Delsarte–Yudin bounds for 60 particles on the sphere S⁶ with the Gaussian core exp(−2.5r²)

N = 60 classical particles lie on the unit sphere in ℝ⁷, and r is the chord between two. The energy E sums exp(−2.5r²) over all 1770 pairs, and E₀ is its minimum.

Bounds are rounded outwards (lower ones down, upper ones up). Gaps come from the printed bounds, and shares of the gap are rounded so that they add up.

With t = x·y = 1 − r²/2, a pair has f(t) = exp(5t − 5). The zonal polynomials of S⁶ are P₁ = t, P₂ = (7t² − 1)/6, P₃ = (3t³ − t)/2, P₄ = (33t⁴ − 18t² + 1)/16, P₅ = (143t⁵ − 110t³ + 15t)/48, P₆ = (143t⁶ − 143t⁴ + 33t² − 1)/32, … By the addition theorem, each structure factor S_k = 1 + (1/30) Σ_pairs P_k(t) is a sum of squares. For h = Σ c_k P_k,
E = 1800 c₀ − 30 h(1) + Σ_pairs (f − h) + 30 Σ_(k≥1) c_k S_k,
so E₀ ≥ 1800 c₀ − 30 h(1) if h ≤ f and c₁, c₂, … ≥ 0.

Where should h touch f? The uniform moments are ⟨t^j⟩ = 0, 1/7, 0, 1/21, 0, 5/231, … If S₁ to S_m vanished, a particle's 59 partners would have Σ t^j = 60⟨t^j⟩ − 1 = −1, 53/7, −1, 13/7, −1, 23/77, … up to j = m. Rule m, the Gauss or Radau quadrature for these sums, puts w partners at each root t of a polynomial. As f's derivatives are nonnegative, its Hermite interpolant there is an h ≤ f. Each has c_k ≥ 0, and proves E₀ ≥ 30 Σ w f. The last column is the rule's own 1 + Σ w P_(m+1)(t), which no real configuration can make negative. All entries are calculated from the unrounded t and w.
m | polynomial | t (w) | f(t) | lower bound | S_(m+1)
1 | 59t + 1 | −0.017 (59) | 0.006190 | 10.9 | −8.8
2 | (t + 1)(203t − 23) | −1 (6.9), 0.113 (52.1) | 4.540×10⁻⁵, 0.01187 | 18.5 | −8.7
3 | 182t² + 21t − 23 | −0.418 (26.16), 0.302 (32.84) | 0.0008341, 0.03057 | 30.76 | −1.6
4 | (t + 1)(207t² − 4t − 23) | −1 (1.14), −0.324 (29.56), 0.343 (28.3) | 4.540×10⁻⁵, 0.001335, 0.03747 | 32.995 | −0.33
5 | 75t³ + 63t² − 11t − 7 | −0.887 (1.95), −0.302 (29.45), 0.349 (27.6) | 8.000×10⁻⁵, 0.001489, 0.03851 | 33.202 | 3.2
At m = 6, the rule has a root outside (−1, 1). Rule 5 has S₇ = 1.2, S₈ = −0.089, S₉ = 0.86, S₁₀ = 1.3, S₁₁ = 1.2.

For an explicit h of degree 5, round the nodes to −0.9, −0.9, −0.3, −0.3, 0.35, 0.35 (doubled where h is tangent). Calculated unrounded and shown to 6 decimals, f's divided differences are
order 0: 0.000075, 0.000075, 0.001503, 0.001503, 0.038774, 0.038774
order 1: 0.000374, 0.002381, 0.007517, 0.05734, 0.193871
order 2: 0.003345, 0.00856, 0.07665, 0.210048
order 3: 0.008693, 0.054472, 0.205228
order 4: 0.036623, 0.120605
order 5: 0.067186
h = 0.000075 + 0.000374(t + 0.9) + 0.003345(t + 0.9)² + 0.008693(t + 0.9)²(t + 0.3) + 0.036623(t + 0.9)²(t + 0.3)² + 0.067186(t + 0.9)²(t + 0.3)²(t − 0.35)
= 0.006189 + 0.031522t + 0.09109t² + 0.17318t³ + 0.174354t⁴ + 0.067186t⁵
= 0.027504 + 0.099428 P₁ + 0.159593 P₂ + 0.149908 P₃ + 0.084535 P₄ + 0.022552 P₅.
Here f − h = (t + 0.9)²(t + 0.3)²(t − 0.35)² f⁽⁶⁾(ξ)/720 ≥ 0, h(1) = 0.54352 and E₀ ≥ 33.20.

Rule 5 violates S₈ ≥ 0. Linear programs go further, with h ≤ f proved in interval arithmetic.
degree | k > 5 held at S_k ≈ 0 | nearest shells t (w) with w ≥ 0.01, uncertified | lower bound | next S_k ≤ −0.002 (k ≤ 20) | seconds
8 | 8 | −0.867 (1.84), −0.301 (29.41), 0.349 (27.58) | 33.204 | – | 0.06

The best of 1000 numerical descents has, numerically, 6 kinds of site (18 + 12 + 12 + 12 + 4 + 2), with t from −1 to 0.528. Its verified energy gives 33.204 ≤ E₀ ≤ 33.616. Random positions average 55.22, so the correlation energy (the amount that the upper bound saves) is 21.60. Relative to the correlation energy, the gap is 105% at degree 1, 70% at 2, 13% at 3, 2.9% at 4, 1.9% at 5 and 1.9% at 8.

Of the remaining gap of 0.412, Σ (f − h) supplies 57.1% (all shares are uncertified, and from unrounded values). Here the trial's pairs are assigned to the relaxed optimum's nearest shell in t:
r | partners, relaxed | partners, trial | share of gap
1.141 | 27.6 | 29 | 50.1%
1.613 | 29.4 | 29 | 7.0%
1.932 | 1.84 | 0 | 0%
2.000 | 0.17 | 1 | under 0.1%
The S_k supply 42.9%. Forbidding P_k at degree 8 adds the last column to the relative gap. A 0 means zero within the solvers' tolerance.
k | c_k | relaxed S_k | trial S_k | share of gap | loss
1 | 0.0997 | 0 | 0 | 0% | 149%
2 | 0.160 | 0 | 0.0016 | 1.8% | 100%
3 | 0.151 | 0 | 0 | 0% | 61%
4 | 0.0863 | 0 | 0.053 | 33.1% | 11%
5 | 0.0243 | 0 | 0 | 0% | 0.97%
6 | 0 | 3.2 | 3.6 | 0% | 0
7 | 0 | 1.1 | 0 | 0% | 0
8 | 0.000912 | 0 | 1.2 | 8.0% | 0.011%

No slack term can exceed the gap, so a ground state has every r ≥ 0.13 (by interval bounds on the last f − h; the trial's least is 0.972) and S₁ ≤ 0.412/(30c₁) ≤ 0.14, or |Σx| ≤ 2.9.